Weighted Anderson clusters for a spin-(½, 2) Heisenberg strip with two sites, two hexagons and one octagon per cell

Each cell n ∈ ℤ has spins aₙ and bₙ of lengths ½ and 2 (ħ = 1), and

H = Σₙ [aₙ·bₙ + aₙ·bₙ₊₁ + bₙ·aₙ₊₂].

Bound the ground-state energy per cell, e, by sharing each coupling among its copies in a finite cluster, equally and then optimally.

Gaps and percentage ranges come from the printed, rounded bounds, and the ranges are rounded outwards (lower ends down, upper ends up).

If the translates of K add up to H, then e is at least K's lowest level. All bounds are verified and rounded outwards. On the consecutive sites a₁, b₁, a₂, b₂, a₃ (written a₁…a₃), equal shares give

K = (1/2) (a₁·b₁ + a₂·b₂) + a₁·b₂ + b₁·a₃.

The lowest sectors of K begin at −3.455 for total spin ½ (6 multiplets), −3.758 for 3/2 (8), −4.1181 for 5/2 (8) and −2.938 for 7/2 (7). So e ≥ −4.119.

The lowest multiplet has ⟨a₁·b₁⟩ = −0.97 and ⟨a₂·b₂⟩ = −1.49. To first order, moving part of a positive coupling to a copy with a higher mean raises the level. Optimizing and rounding gives

K = a₁·b₁ + a₁·b₂ + b₁·a₃.

The lowest sectors of K begin at −2.855 for total spin ½, −3.410 for 3/2, −3.957 for 5/2 and −3.957 for 7/2. The lowest is a root of 4λ³ + 12λ² − 25λ − 39. So e ≥ −3.957. These shares leave a₂ out altogether.

Matrix-product states of bond dimension χ give e ≤ −3.247 (χ = 2), −3.414 (χ = 4), −3.453 (χ = 8) and −3.454 (χ = 16 to 48). For 6 of the 9 clusters tried, picked by their results, the table has the lower bound with equal shares, that level's total spin, and the bound with optimized shares. A gap is the distance to −3.454 as a fraction of |e| ≈ 3.454.

cluster | spins | states | equal shares | total spin | gap | optimized | gap | time
b₁…b₃ | 5 | 500 | −3.825 | 5 | 11% | −3.824 | 11% | 0.04 s
a₁…b₃ | 6 | 1000 | −3.828 | 9/2 | 11% | −3.811 | 10% | 0.1 s
a₁…a₄ | 7 | 2000 | −3.838 | 4 | 11% | −3.802 | 10% | 0.1 s
b₁…b₄ | 7 | 5000 | −3.638 | 13/2 | 5.3% | −3.499 | 1.3% | 0.2 s
a₁…b₄ | 8 | 10000 | −3.659 | 6 | 5.9% | −3.499 | 1.3% | 0.5 s
a₁…a₅ | 9 | 20000 | −3.701 | 11/2 | 7.2% | −3.498 | 1.3% | 1 s

So −3.498 ≤ e ≤ −3.454. The lower bound comes from the row a₁…a₅, by a separate certificate that is not printed. The cluster a₁…a₄, which cuts a₀·b₁, b₋₁·a₁, b₀·a₂ on the left and a₄·b₄, a₃·b₄, a₄·b₅, b₃·a₅ on the right, leaves an optimized gap of 0.348, which is 7.7 times the 0.045 of b₁…b₄, which cuts a₁·b₁, a₀·b₁, a₁·b₂, b₀·a₂ on the left and a₄·b₅, b₃·a₅, b₄·a₆ on the right. On a₁…a₄ optimizing gains 0.036. With the rest kept equal, reweighting aₙ·bₙ alone recovers 1% of the unrounded gain; aₙ·bₙ₊₁ alone, 0.7%; bₙ·aₙ₊₂ alone, 73% (separate gains need not add up).

On a₁…a₅, the rounded shares below, listed from left to right, prove e ≥ −3.499. This cluster's −3.498 in the table above uses the shares before rounding. At the optimum, some state of the lowest level gives all copies of a term one mean. The means are uncertified.

term | copies' means at equal shares | new shares | common mean at the optimum | trial state
aₙ·bₙ | −1.16, −1.12, −1.03, −1.16 | 0.02, 0.01, 0.95, 0.02 | −1.159 | −1.153
aₙ·bₙ₊₁ | −1.29, −1.30, −1.19 | 0.01, 0.02, 0.97 | −1.167 | −1.151
bₙ·aₙ₊₂ | −1.19, −1.29, −1.48 | 0.98, 0.01, 0.01 | −1.173 | −1.150

The classical energy is −3, so fluctuations deepen it by 15.1 to 16.6%. Linear spin-wave theory gives −3.4487, above [−3.498, −3.454].

With coupling J on bₙ·aₙ₊₂, the cluster a₁…a₃ has these rounded best shares. The upper bounds use χ ≤ 16.

J | equal-share bound | shares of aₙ·bₙ | e ≥ | e ≤
0.25 | −3.000 | 1, 0 | −2.847 | −2.678
0.5 | −3.371 | 1, 0 | −3.213 | −2.914
1.5 | −4.868 | 1, 0 | −4.705 | −4.055
2 | −5.617 | 1, 0 | −5.453 | −4.696